# Aronszajn's intermediate Hamiltonians, which keep a few squares of a positive perturbation: 4 electrons in 4 orbitals of vinylborane with its C1–H4 and C1–H5 bonds stretched to 1.85 Å

Vinylborane (C₂H₅B, SMILES C=CB, with its heavy atoms numbered from the left), with its C1–H4 and C1–H5 bonds stretched from 1.08 to 1.85 Å. We keep 4 electrons in 4 localized RHF/cc-pVDZ orbitals, and freeze the other 18. Filled in the mean field: 1 = σ(C1–H4), 2 = σ(H4–C1–H5). Empty: 3 = σ*(C1–H4), 4 = σ*(C1–H5). The exchange integrals (pq|pq) listed below are rounded up, to keep the repulsion positive.

H = Σ h_pq E_pq + ½ Σ (pq|rs) (E_pq E_rs − δ_qr E_ps), where E_pq = a†_p↑ a_q↑ + a†_p↓ a_q↓. It is defined by these rounded integrals, in units of 5 millihartree, with h_pq = h_qp and (pq|rs) = (qp|rs) = (rs|pq). Any others are zero.
h11 = −350, h22 = −286, h33 = −255, h44 = −255, h12 = 6, h13 = −31, h14 = −26, h23 = −17, h24 = 24, h34 = −5
(11|11) = 98, (11|22) = 76, (11|33) = 89, (11|44) = 82, (22|22) = 75, (22|33) = 72, (22|44) = 80, (33|33) = 104, (33|44) = 66, (44|44) = 104
(12|12) = 20, (13|13) = 20, (14|14) = 14, (23|23) = 18, (24|24) = 24, (34|34) = 6
(11|12) = 2, (11|13) = 16, (11|14) = 13, (11|23) = 6, (11|24) = −14, (11|34) = −2, (22|12) = −4, (22|13) = 2, (22|14) = 2, (22|23) = 4, (33|12) = 16, (33|13) = 6, (33|14) = 7, (33|23) = −6, (33|24) = −18, (33|34) = −3, (44|12) = −18, (44|13) = 11, (44|14) = 7, (44|23) = 16, (44|24) = 4, (44|34) = −2
(12|13) = −1, (12|14) = −3, (12|23) = −10, (12|24) = −8, (12|34) = −1, (13|14) = 6, (13|23) = 13, (13|24) = −5, (13|34) = −4, (14|23) = 3, (14|24) = −12, (14|34) = −2, (23|34) = −5, (24|34) = 7

Proved bounds are rounded outwards, and the gaps between them come from the printed numbers. Means, estimates and other approximate numbers below are rounded one at a time, so a list of them can miss its exact total in the last digit, and one that shows as zero may just be small.

Let E be the lowest energy of 4 electrons in a singlet. The plan is to write H = B + V, where B's spectrum is known and V is positive, and then to keep just enough of V. We use the whole space to decide what to keep. But the proof needs V's action on only a few states, so it also works when there are infinitely many, provided that B has only finitely many levels, and no continuum, below E. Write n1 = E_11, T12 = E_12 + E_21 and so on.

## A trial state

H is small enough to diagonalize numerically, so we use the ground state and its energy to choose a short trial state, allowing up to nine configurations and 30 determinants in all. For an upper bound, mix these configurations, where |↑↓02⟩ means a†_1↑ a†_2↓ a†_4↑ a†_4↓ acting on the vacuum, and so on:
φ1 = |2200⟩
φ2 = |2002⟩
φ3 = |↑↓02⟩ − |↓↑02⟩
φ4 = |0220⟩
φ5 = |↑↓20⟩ − |↓↑20⟩
φ6 = |2020⟩
φ7 = |0202⟩
φ8 = |0022⟩
φ9 = |20↑↓⟩ − |20↓↑⟩
The determinant |2200⟩ has the energy −2·350 − 2·286 + 98 + 75 + 4·76 − 2·20 = −835. By the Slater–Condon rules, the lower triangle of ⟨φi|H + 835|φj⟩ is
φ1: 0
φ2: 24, 127
φ3: 24, −32, 350
φ4: 20, 0, 0, 184
φ5: −26, 0, 12, 42, 346
φ6: 18, 6, 0, 20, 54, 143
φ7: 14, 20, −44, 6, 0, 0, 204
φ8: 0, 20, 26, 24, −24, 14, 18, 275
φ9: 0, −34, −10, 0, 6, −36, 0, −12, 206
Take ψ = 200 φ1 − 39 φ2 − 19 φ3 − 23 φ4 + 22 φ5 − 29 φ6 − 13 φ7 + 10 φ8 − 11 φ9. Then ⟨ψ|H + 835|ψ⟩ = −702662 and ⟨ψ|ψ⟩ = 45092, so E ≤ −835 − 702662/45092 ≤ −850.58.

## Choosing the solvable part

Taking V to be the whole repulsion would leave a lowest energy of about −1336, which is far too low. So put only the repulsion of the density's fluctuation into V. That is ½ Σ (pq|rs) δE_pq δE_rs, with each δE measured from its mean in φ1, and an exact Cholesky factorization shows that it is a sum of squares. What it leaves of H is
−650 − 78 n1 − 52.5 n2 − 7 n3 − 5 n4 + 2.5 T12 + T23 − 2 T24 − 9.5 T34
Squaring a_p ± a_q and its adjoint bounds each ±T_pq by n_p + n_q, by 4 − n_p − n_q, and so by 2. Use the first if φ1 has fewer than two electrons in p and q, the second if it has more, and otherwise 2. Putting those squares into V too leaves
B = −666 − 75.5 n1 − 50 n2 − 16.5 n3 − 14.5 n4

From here on, measure energies from −835, so that the upper bound from ψ is −15.58. With the occupations written in a row, the lowest of B's 20 singlet levels are
−82 for 2200, −48.5 for 2110, −46.5 for 2101, −23 for 1210, −21 for 1201, −15 for 2020, −13 for 2011, −11 for 2002
Each square that we keep will have rank one, so adding it to B can lift only one level past a given energy. So a tight bound needs a square for each level of B below E. If no level lies between E and the energy of ψ, that is five squares.

## Keeping one square

Since V = H − B is positive, the Cauchy–Schwarz inequality gives V ≥ V|ψ⟩⟨ψ|V/⟨ψ|V|ψ⟩. More generally, for several states u,
V ≥ Σ V|u_j⟩ (S⁻¹)_jk ⟨u_k|V, with S_jk = ⟨u_j|V|u_k⟩,
because the difference is (1 − R)† V (1 − R), for R = Σ |u_j⟩ (S⁻¹)_jk ⟨u_k|V. Call B plus the right-hand side H′. It acts on each u just as H does, so it is best to start with a good trial state.
For the normalized ψ, V has a mean of about 56.6, and Vψ has a length of about 64.9, with 93% of its weight on 2200 and 2.6% on 1111, leaving out any smaller parts.

The lowest levels of H′ are now about −48.50, −46.51 and −23.08. In its lowest state, the part of V that has been left out has a mean of about 120.39.

## The second square

Let w be the lowest state of H′, normalized, and V′ the part of V that is left out. Adding a state χ to the u raises the energy of w by ⟨χ|V′|w⟩²/⟨χ|V′|χ⟩, but the lowest level can't rise past the present second one. For each new square, we evaluate that formula for every configuration of up to six determinants that the u don't already span. The leading candidates are those in the top three, either by that formula or by their weight in w. Here are the leading candidates out of 20 configurations, with computed values.

|2200⟩: weight 0.000 in w, raises its energy by 0.03, new lowest level −48.50
|2↑↓0⟩ − |2↓↑0⟩: weight 1.000 in w, raises its energy by 120.39, new lowest level −46.54
|2↑0↓⟩ − |2↓0↑⟩: weight 0.000 in w, raises its energy by 1.73, new lowest level −48.48
|20↑↓⟩ − |20↓↑⟩: weight 0.000 in w, raises its energy by 4.93, new lowest level −47.83

Take χ1 = |2↑↓0⟩ − |2↓↑0⟩. For the normalized χ1, V has a mean of about 120.5, and Vχ1 has a length of about 128.1, with 88% of its weight on 2110 and 3.5% on 2011, leaving out any smaller parts.

The lowest levels of H′ are now about −46.54, −23.20 and −21.25. In its lowest state, the part of V that has been left out has a mean of about 120.63.

## The third square

|2200⟩: weight 0.001 in w, raises its energy by 0.01, new lowest level −46.54
|2↑0↓⟩ − |2↓0↑⟩: weight 0.983 in w, raises its energy by 120.62, new lowest level −23.31
|20↑↓⟩ − |20↓↑⟩: weight 0.000 in w, raises its energy by 2.32, new lowest level −46.08
2|↑↑↓↓⟩ − |↑↓↑↓⟩ − |↑↓↓↑⟩ − |↓↑↑↓⟩ − |↓↑↓↑⟩ + 2|↓↓↑↑⟩: weight 0.000 in w, raises its energy by 0.00, new lowest level −46.54
|0↑2↓⟩ − |0↓2↑⟩: weight 0.000 in w, raises its energy by 2.12, new lowest level −45.74

Take χ2 = |2↑0↓⟩ − |2↓0↑⟩. For the normalized χ2, V has a mean of about 124.5, and Vχ2 has a length of about 132.0, with 89% of its weight on 2101, 2.3% on 0121 and 2.1% on 2011, leaving out any smaller parts.

The lowest levels of H′ are now about −23.31, −21.32 and −20.24. In its lowest state, the part of V that has been left out has a mean of about 114.86.

## The fourth square

|2200⟩: weight 0.021 in w, raises its energy by 0.73, new lowest level −23.24
|↑2↓0⟩ − |↓2↑0⟩: weight 0.937 in w, raises its energy by 112.01, new lowest level −21.42
|↑20↓⟩ − |↓20↑⟩: weight 0.018 in w, raises its energy by 1.40, new lowest level −23.29
|↑0↓2⟩ − |↓0↑2⟩: weight 0.000 in w, raises its energy by 3.00, new lowest level −22.58
|0220⟩: weight 0.000 in w, raises its energy by 1.96, new lowest level −22.85

Take χ3 = |↑2↓0⟩ − |↓2↑0⟩. For the normalized χ3, V has a mean of about 123.0, and Vχ3 has a length of about 130.3, with 89% of its weight on 1210 and 3.4% on 1012, leaving out any smaller parts.

The lowest levels of H′ are now about −21.42, −20.29 and −16.66. In its lowest state, the part of V that has been left out has a mean of about 104.06.

## The fifth square

|2200⟩: weight 0.064 in w, raises its energy by 0.89, new lowest level −21.35
|20↑↓⟩ − |20↓↑⟩: weight 0.010 in w, raises its energy by 0.00, new lowest level −21.42
|↑20↓⟩ − |↓20↑⟩: weight 0.893 in w, raises its energy by 100.99, new lowest level −20.39
2|↑↑↓↓⟩ − |↑↓↑↓⟩ − |↑↓↓↑⟩ − |↓↑↑↓⟩ − |↓↑↓↑⟩ + 2|↓↓↑↑⟩: weight 0.006 in w, raises its energy by 2.07, new lowest level −21.31
|↑↓02⟩ − |↓↑02⟩: weight 0.001 in w, raises its energy by 2.31, new lowest level −21.06

Take χ4 = |↑20↓⟩ − |↓20↑⟩. For the normalized χ4, V has a mean of about 118.0, and Vχ4 has a length of about 125.3, with 89% of its weight on 1201, 2.5% on 1102 and 2.1% on 1021, leaving out any smaller parts.

The lowest levels of H′ are now about −20.39, −16.76 and −15.08. In its lowest state, the part of V that has been left out has a mean of about 21.77.

## The sixth square

|2200⟩: weight 0.850 in w, raises its energy by 2.55, new lowest level −20.18
|2020⟩: weight 0.000 in w, raises its energy by 2.57, new lowest level −20.32
|↑↓20⟩ − |↓↑20⟩: weight 0.013 in w, raises its energy by 0.04, new lowest level −20.39
2|↑↑↓↓⟩ − |↑↓↑↓⟩ − |↑↓↓↑⟩ − |↓↑↑↓⟩ − |↓↑↓↑⟩ + 2|↓↓↑↑⟩: weight 0.082 in w, raises its energy by 15.06, new lowest level −18.23
|02↑↓⟩ − |02↓↑⟩: weight 0.013 in w, raises its energy by 2.78, new lowest level −19.74

Take χ5 = 2|↑↑↓↓⟩ − |↑↓↑↓⟩ − |↑↓↓↑⟩ − |↓↑↑↓⟩ − |↓↑↓↑⟩ + 2|↓↓↑↑⟩. For the normalized χ5, V has a mean of about 153.5, and Vχ5 has a length of about 162.1, with 90% of its weight on 1111, 3.6% on 2011 and 3.6% on 0211, leaving out any smaller parts.

The lowest levels of H′ are now about −18.23, −16.56 and −13.64. In its lowest state, the part of V that has been left out has a mean of about 24.26.

## The seventh square

|2200⟩: weight 0.763 in w, raises its energy by 3.26, new lowest level −18.07
|2020⟩: weight 0.000 in w, raises its energy by 4.31, new lowest level −18.18
|20↑↓⟩ − |20↓↑⟩: weight 0.162 in w, raises its energy by 18.01, new lowest level −17.44
|2002⟩: weight 0.002 in w, raises its energy by 4.99, new lowest level −18.01
|↑↓20⟩ − |↓↑20⟩: weight 0.009 in w, raises its energy by 0.04, new lowest level −18.23

Take χ6 = |20↑↓⟩ − |20↓↑⟩. For the normalized χ6, V has a mean of about 116.0, and Vχ6 has a length of about 132.0, with 77% of its weight on 2011, 5.7% on 1111, 3.7% on 2020 and 3.3% on 2002, leaving out any smaller parts.

The lowest levels of H′ are now about −17.44, −16.53 and −11.62. In its lowest state, the part of V that has been left out has a mean of about 4.28.
The lowest level is now within about 12% of the upper bound, which is our rule for stopping.

## Proving the bound

Completing squares in two different orders shows that the number of levels of H′ below L is the number of levels of B below L, less the number of negative eigenvalues of the Weinstein–Aronszajn matrix
W_jk = S_jk + ⟨u_j|V (B − L)⁻¹ V|u_k⟩.
Take L = −17.44, which has five levels of B below it. With the states as written, and not normalized, the lower triangle of W is about
ψ: 148432
χ1: 152.274, −267.894
χ2: 1380.34, 148.607, −668.801
χ3: −3848.17, −556.549, 430.823, −4959.30
χ4: −4113.03, −577.980, 842.213, 158.855, −7450.48
χ5: 42132.3, 702.535, −654.414, −463.937, −667.166, 14339.6
χ6: −3717.53, −940.428, 1048.30, −202.790, −191.130, −5269.40, 6951.07
Gaussian elimination in exact arithmetic, on the unrounded matrix, gives pivots of about 148432, −268, −601, −3876, −5307, 5666 and −28, of which five are negative. So H′ has no level below L, and E ≥ −835 − 17.44 = −852.44.

## Result

So −852.44 ≤ E ≤ −850.58 is proved for this Hamiltonian. The window is 1.86 wide (about 9.3 millihartree), against the 15.58 by which the upper bound lies below the mean-field determinant. Diagonalizing in floating point gives E ≈ −851.62, which isn't part of the proof.

# The same method for 4 electrons in 4 orbitals of vinylborane with its C1–H4 and C1–H5 bonds stretched to 2.20 Å

Vinylborane (C₂H₅B, SMILES C=CB, with its heavy atoms numbered from the left), with its C1–H4 and C1–H5 bonds stretched from 1.08 to 2.20 Å. We keep 4 electrons in 4 localized RHF/cc-pVDZ orbitals, and freeze the other 18. Filled in the mean field: 1 = sp(C1), 2 = σ(H4–C1–H5). Empty: 3 = σ*(H4–C1–H5), 4 = σ*(C1–H5). The exchange integrals (pq|pq) listed below are rounded up, to keep the repulsion positive.

H = Σ h_pq E_pq + ½ Σ (pq|rs) (E_pq E_rs − δ_qr E_ps), where E_pq = a†_p↑ a_q↑ + a†_p↓ a_q↓. It is defined by these rounded integrals, in units of 5 millihartree, with h_pq = h_qp and (pq|rs) = (qp|rs) = (rs|pq). Any others are zero.
h11 = −330, h22 = −249, h33 = −241, h44 = −244, h12 = 1, h13 = 36, h24 = 27
(11|11) = 99, (11|22) = 65, (11|33) = 72, (11|44) = 89, (22|22) = 66, (22|33) = 69, (22|44) = 65, (33|33) = 77, (33|44) = 69, (44|44) = 98
(12|12) = 15, (13|13) = 20, (14|14) = 12, (23|23) = 27, (24|24) = 17, (34|34) = 16
(11|13) = −24, (11|24) = −16, (22|13) = 1, (22|24) = 2, (33|13) = −1, (33|23) = 1, (33|24) = 4, (44|13) = −18, (44|23) = −1, (44|24) = −19
(12|14) = −4, (12|23) = 15, (12|34) = 14, (13|24) = 15, (14|23) = 6, (14|34) = −2, (23|34) = 17, (24|34) = −1

Let E be the lowest energy of 4 electrons in a singlet.

## A trial state

H is small enough to diagonalize numerically, so we use the ground state and its energy to choose a short trial state, allowing up to nine configurations and 30 determinants in all. For an upper bound, mix these configurations, where |↑0↓2⟩ means a†_1↑ a†_3↓ a†_4↑ a†_4↓ acting on the vacuum, and so on:
φ1 = |2200⟩
φ2 = |2020⟩
φ3 = |↑↑↓↓⟩ + |↑↓↑↓⟩ − 2|↑↓↓↑⟩ − 2|↓↑↑↓⟩ + |↓↑↓↑⟩ + |↓↓↑↑⟩
φ4 = |0202⟩
φ5 = |0022⟩
φ6 = |0220⟩
φ7 = |2002⟩
φ8 = |↑0↓2⟩ − |↓0↑2⟩
φ9 = |0↑2↓⟩ − |0↓2↑⟩
The determinant |2200⟩ has the energy −2·330 − 2·249 + 99 + 66 + 4·65 − 2·15 = −763. By the Slater–Condon rules, the lower triangle of ⟨φi|H + 763|φj⟩ is
φ1: 0
φ2: 27, 45
φ3: −90, 84, 1476
φ4: 12, 0, 84, 167
φ5: 0, 12, −90, 27, 212
φ6: 20, 15, −6, 16, 17, 148
φ7: 17, 16, −6, 15, 20, 0, 144
φ8: 0, 4, 126, 30, 2, 0, −44, 364
φ9: 0, −8, −120, −34, −2, 40, 0, 32, 360
Take ψ = 200 φ1 − 95 φ2 + 17 φ3 − 19 φ4 + 16 φ5 − 15 φ6 − 12 φ7 − 4 φ8 + 3 φ9. Then ⟨ψ|H + 763|ψ⟩ = −1285414 and ⟨ψ|ψ⟩ = 53529, so E ≤ −763 − 1285414/53529 ≤ −787.01.

## Choosing the solvable part

Taking V to be the whole repulsion would leave a lowest energy of about −1233, which is far too low. So put only the repulsion of the density's fluctuation into V. That is ½ Σ (pq|rs) δE_pq δE_rs, with each δE measured from its mean in φ1, and an exact Cholesky factorization shows that it is a sum of squares. What it leaves of H is
−590 − 75 n1 − 49.5 n2 − 29 n3 − 7.5 n4 + T12 − 4 T13 + T24
Squaring a_p ± a_q and its adjoint bounds each ±T_pq by n_p + n_q, by 4 − n_p − n_q, and so by 2. Use the first if φ1 has fewer than two electrons in p and q, the second if it has more, and otherwise 2. Putting those squares into V too leaves
B = −604 − 74 n1 − 48.5 n2 − 29 n3 − 7.5 n4

From here on, measure energies from −763, so that the upper bound from ψ is −24.01. With the occupations written in a row, the lowest of B's 20 singlet levels are
−86 for 2200, −66.5 for 2110, −47 for 2020, −45 for 2101, −41 for 1210, −25.5 for 2011, −21.5 for 1120, −19.5 for 1201, −4 for 2002
Each square that we keep will have rank one, so adding it to B can lift only one level past a given energy. So a tight bound needs a square for each level of B below E. If no level lies between E and the energy of ψ, that is six squares.

## Keeping one square

For the normalized ψ, V has a mean of about 47.4, and Vψ has a length of about 55.6, with 92% of its weight on 2200, 2.9% on 2020 and 1.7% on 0022, leaving out any smaller parts.

The lowest levels of H′ are now about −66.50, −49.99 and −45.04. In its lowest state, the part of V that has been left out has a mean of about 113.50.

## The second square

Here are the leading candidates out of 20 configurations, with computed values.

|2200⟩: weight 0.000 in w, raises its energy by 0.04, new lowest level −66.50
|2↑↓0⟩ − |2↓↑0⟩: weight 1.000 in w, raises its energy by 113.49, new lowest level −49.99
|2020⟩: weight 0.000 in w, raises its energy by 0.05, new lowest level −66.50
|20↑↓⟩ − |20↓↑⟩: weight 0.000 in w, raises its energy by 3.40, new lowest level −65.67
|↑↓20⟩ − |↓↑20⟩: weight 0.000 in w, raises its energy by 2.81, new lowest level −65.76

Take χ1 = |2↑↓0⟩ − |2↓↑0⟩. For the normalized χ1, V has a mean of about 113.5, and Vχ1 has a length of about 117.4, with 93% of its weight on 2110, 2.9% on 2011 and 2.3% on 1120, leaving out any smaller parts.

The lowest levels of H′ are now about −49.99, −45.04 and −41.03. In its lowest state, the part of V that has been left out has a mean of about 111.40.

## The third square

|2200⟩: weight 0.180 in w, raises its energy by 76.45, new lowest level −45.04
|2↑0↓⟩ − |2↓0↑⟩: weight 0.009 in w, raises its energy by 10.50, new lowest level −49.58
|2020⟩: weight 0.808 in w, raises its energy by 109.37, new lowest level −45.15

Take χ2 = |2020⟩, which raises the energy of w the most, since we choose by that while the second level is below the upper bound. For the normalized χ2, V has a mean of about 92.0, and Vχ2 has a length of about 107.2, with 74% of its weight on 2020, 6.3% on 2200, 5.2% on 1111 and 5.0% on 2101, leaving out any smaller parts.

The lowest levels of H′ are now about −45.15, −41.55 and −27.91. In its lowest state, the part of V that has been left out has a mean of about 101.64.

## The fourth square

|2200⟩: weight 0.001 in w, raises its energy by 5.10, new lowest level −44.35
|2↑0↓⟩ − |2↓0↑⟩: weight 0.930 in w, raises its energy by 101.38, new lowest level −41.85
|2002⟩: weight 0.000 in w, raises its energy by 6.81, new lowest level −43.79
|↑2↓0⟩ − |↓2↑0⟩: weight 0.002 in w, raises its energy by 2.13, new lowest level −45.09

Take χ3 = |2↑0↓⟩ − |2↓0↑⟩. For the normalized χ3, V has a mean of about 117.0, and Vχ3 has a length of about 130.5, with 80% of its weight on 2101, 4.7% on 2002, 4.1% on 1111 and 3.4% on 2020, leaving out any smaller parts.

The lowest levels of H′ are now about −41.85, −27.91 and −24.76. In its lowest state, the part of V that has been left out has a mean of about 98.13.

## The fifth square

|2200⟩: weight 0.020 in w, raises its energy by 10.82, new lowest level −39.16
|2002⟩: weight 0.000 in w, raises its energy by 0.50, new lowest level −41.75
|↑2↓0⟩ − |↓2↑0⟩: weight 0.883 in w, raises its energy by 97.95, new lowest level −27.91
|↑↓↑↓⟩ − |↑↓↓↑⟩ − |↓↑↑↓⟩ + |↓↑↓↑⟩: weight 0.000 in w, raises its energy by 8.10, new lowest level −39.91

Take χ4 = |↑2↓0⟩ − |↓2↑0⟩. For the normalized χ4, V has a mean of about 119.0, and Vχ4 has a length of about 132.6, with 80% of its weight on 1210, 5.5% on 0220, 5.0% on 1111 and 3.3% on 0121, leaving out any smaller parts.

The lowest levels of H′ are now about −27.91, −24.78 and −22.33. In its lowest state, the part of V that has been left out has a mean of about 108.61.

## The sixth square

|2200⟩: weight 0.003 in w, raises its energy by 0.03, new lowest level −27.91
|20↑↓⟩ − |20↓↑⟩: weight 0.809 in w, raises its energy by 98.42, new lowest level −24.78
|↑↓20⟩ − |↓↑20⟩: weight 0.087 in w, raises its energy by 16.17, new lowest level −27.18
|↑↓02⟩ − |↓↑02⟩: weight 0.000 in w, raises its energy by 4.81, new lowest level −26.70

Take χ5 = |20↑↓⟩ − |20↓↑⟩. For the normalized χ5, V has a mean of about 117.5, and Vχ5 has a length of about 123.9, with 90% of its weight on 2011, 3.2% on 1102 and 2.6% on 2110, leaving out any smaller parts.

The lowest levels of H′ are now about −24.78, −22.82 and −19.60. In its lowest state, the part of V that has been left out has a mean of about 13.25.
The lowest level is now within about 12% of the upper bound, which is our rule for stopping.

## Proving the bound

Take L = −24.78, which has six levels of B below it. With the states as written, and not normalized, the lower triangle of W is about
ψ: −22402
χ1: −3667, −1298
χ2: 391, −4.14, −311
χ3: 3530, 115, −271, −1051
χ4: 2808, 9.93, 272, −379, −1409
χ5: −17841, −6438, 12.1, 681, −6.24, −37916
Gaussian elimination in exact arithmetic, on the unrounded matrix, gives pivots of about −22402, −698, −297, −97, −55 and −3125, of which six are negative. So H′ has no level below L, and E ≥ −763 − 24.78 = −787.78.

## Result

So −787.78 ≤ E ≤ −787.01 is proved for this Hamiltonian. The window is 0.77 wide (about 3.9 millihartree), against the 24.01 by which the upper bound lies below the mean-field determinant. Diagonalizing in floating point gives E ≈ −787.15, which isn't part of the proof.